Temple's bound for He₂H⁴⁺ as a bent triatomic

Nuclei 1–3, of charges 2, 2, 1, are fixed in the xy plane with R₁₂ = 2, R₂₃ = 2 and an angle of 90° at 2, which the x axis bisects. An electron in ℝ³, at distances r₁, r₂, r₃ from them, has H = −½Δ − 2/r₁ − 2/r₂ − 1/r₃ in atomic units. We enclose its ground energy E from a trial function's mean ⟨H⟩ and variance σ².

Bounds are rounded outwards (lower ones down, upper ones up), and gaps come from the printed numbers. Each basis's ⟨H⟩ and Eckart's numerator are rounded up, and ρ and Eckart's denominator down.

The point group is Cs, and no two sites are equivalent. The distances, which the sums use unrounded, are
site | to 1 | to 2 | to 3 | others' charge/distance, summed | ⟨H⟩ in its 1s orbital
1 | 0 | 2 | 2.83 | 1.35 | −3.35
2 | 2 | 0 | 2 | 1.50 | −3.50
3 | 2.83 | 2 | 0 | 1.71 | −2.14

The ground state has no node, so the group leaves it unchanged, and all trial functions below are invariant too. If ρ is at most the next level of that symmetry, then ⟨(H−E)(H−ρ)⟩ ≥ 0, so E ≥ ⟨H⟩ − σ²/(ρ − ⟨H⟩) once ⟨H⟩ < ρ. Birman–Schwinger with N Sturmian shells on each of the 3 sites and a bounded tail certifies these floors under the first three such levels:
N | lowest | second | third | time
2 | −4.59 | −4.45 | −2.79 | 10 ms
4 | −3.81 | −3.48 | −2.22 | 20 ms
6 | −3.70 | −3.30 | −2.16 | 40 ms
8 | −3.67 | −3.25 | −2.15 | 0.1 s
12 | −3.65 | −3.22 | −2.14 | 1.6 s
13 | −3.646 | −3.214 | −2.139 | 2.2 s
So take ρ = −3.22.

As a first trial function u, add up
e^(−0.3r₁²) + 6e^(−1.5r₁²) + 5e^(−10r₁²);
e^(−0.3r₂²) + 10e^(−1.5r₂²) + 8e^(−10r₂²).
With T = −½Δ and V = T − H, normalized u has ⟨T⟩ = 1.797, ⟨V⟩ = 5.354, ‖Tu‖² = 12.50, 2⟨Tu,Vu⟩ = 37.92 and ⟨V²⟩ = 41.90. So ⟨H⟩ is in [−3.557, −3.556] and σ² = ‖Hu‖² − ⟨H⟩² ≈ 12.50 − 37.92 + 41.90 − 12.65, from unrounded integrals, is at most 3.84, which gives E ≥ −3.557 − 3.84/0.336 ≥ −15.0.

Now give each site Gaussians with exponents 0.08×2.5ʲ, j = 0–31 for s, 1–10 for p, 1–6 for d and 2–4 for f, and keep their combinations of that symmetry; the interval integrals take 1.6 s. Temple uses the Ritz vector, and Lehmann's bound is Temple's maximized over the basis, which grows in j or in angular momentum, whichever gives the smaller σ². The split is the percentage of σ² within 0.06 of a site, from 0.06 to 0.6, and beyond 0.6 (uncertified).
basis | size | ⟨H⟩ | σ² ≤ | split | Temple | Lehmann | its gap/(−E)
s, j≤3 | 12 | −3.396 | 3.73 | 35/54/11 | −24.59 | −23.06 | 541%
s, j≤6 | 21 | −3.592 | 2.99 | 83/14/3 | −11.63 | −10.14 | 180%
s, j≤10 | 33 | −3.599 | 0.686 | 85/3/12 | −5.41 | −5.28 | 46%
s, j≤15 | 48 | −3.599 | 0.160 | 39/11/50 | −4.03 | −4.01 | 11%
sp, j≤15 | 108 | −3.634 | 0.0719 | 83/3/14 | −3.81 | −3.81 | 4.8%
sp, j≤20 | 123 | −3.6349 | 0.0192 | 35/11/54 | −3.682 | −3.675 | 1.1%
spd, j≤20 | 177 | −3.6366 | 0.00742 | 84/4/12 | −3.655 | −3.654 | 0.48%
spd, j≤25 | 192 | −3.63667 | 0.00189 | 39/14/47 | −3.6413 | −3.6403 | 0.10%
spdf, j≤25 | 228 | −3.63674 | 0.000866 | 75/7/18 | −3.6389 | −3.6386 | 0.051%
spdf, j≤31 | 246 | −3.636745 | 0.000303 | 28/21/51 | −3.63748 | −3.63720 | 0.013%
In the last row Temple's bound is 0.000303/0.417 ≈ 0.00073 under ⟨H⟩, and beats the Sturmian floor −3.646.

Raising the top exponent from 20 to 763 divides σ² by 4.4 and lifts Temple's bound by 6.2, while the unrounded ⟨H⟩ moves by 0.006. A missing cusp costs variance in proportion to (charge × ψ)² at the site. The best ψ has |ψ| = 0.84 at {1}, |ψ| = 1.3 at {2} and |ψ| = 0.065 at {3}, which, counting every site, predicts shares of 29%, 71% and <1%; within 0.06 of the sites, the row s, j≤10 has 29%, 71% and <1%.

Leaving out some of the 246 functions moves the two unrounded bounds as follows:
left out | ⟨H⟩ rises by | Lehmann falls by
j>10 | 2.8×10⁻⁵ | 1.2
exponents up to 0.2 | 5.6×10⁻⁵ | 0.00044
p | 0.013 | 0.11
d | 0.0016 | 0.019
f | 7.3×10⁻⁵ | 0.0017
those on {1} | 0.072 | 0.035
those on {2} | 0.18 | 0.096
those on {3} | 0.00054 | 0.0073

The second level's floor from N = 2, −4.45, is under E itself and can't serve as ρ. With ρ = −3.48 from N = 4, Temple's last gap would be 0.0019 in place of 0.00073. Lehmann's method with two levels under ρ = −2.14 gives E ≥ −3.63687. Its floor for the second level of this symmetry, with the second Ritz value, puts that level in [−3.199513, −3.199414], which is [0.43723, 0.43746] above E. By Eckart's inequality, at most (⟨H⟩ − E)/(ρ − E) ≤ 0.00013/0.416 ≤ 0.00032 of the last Ritz vector's squared norm lies outside the true state. Altogether −3.63687 ≤ E ≤ −3.636745.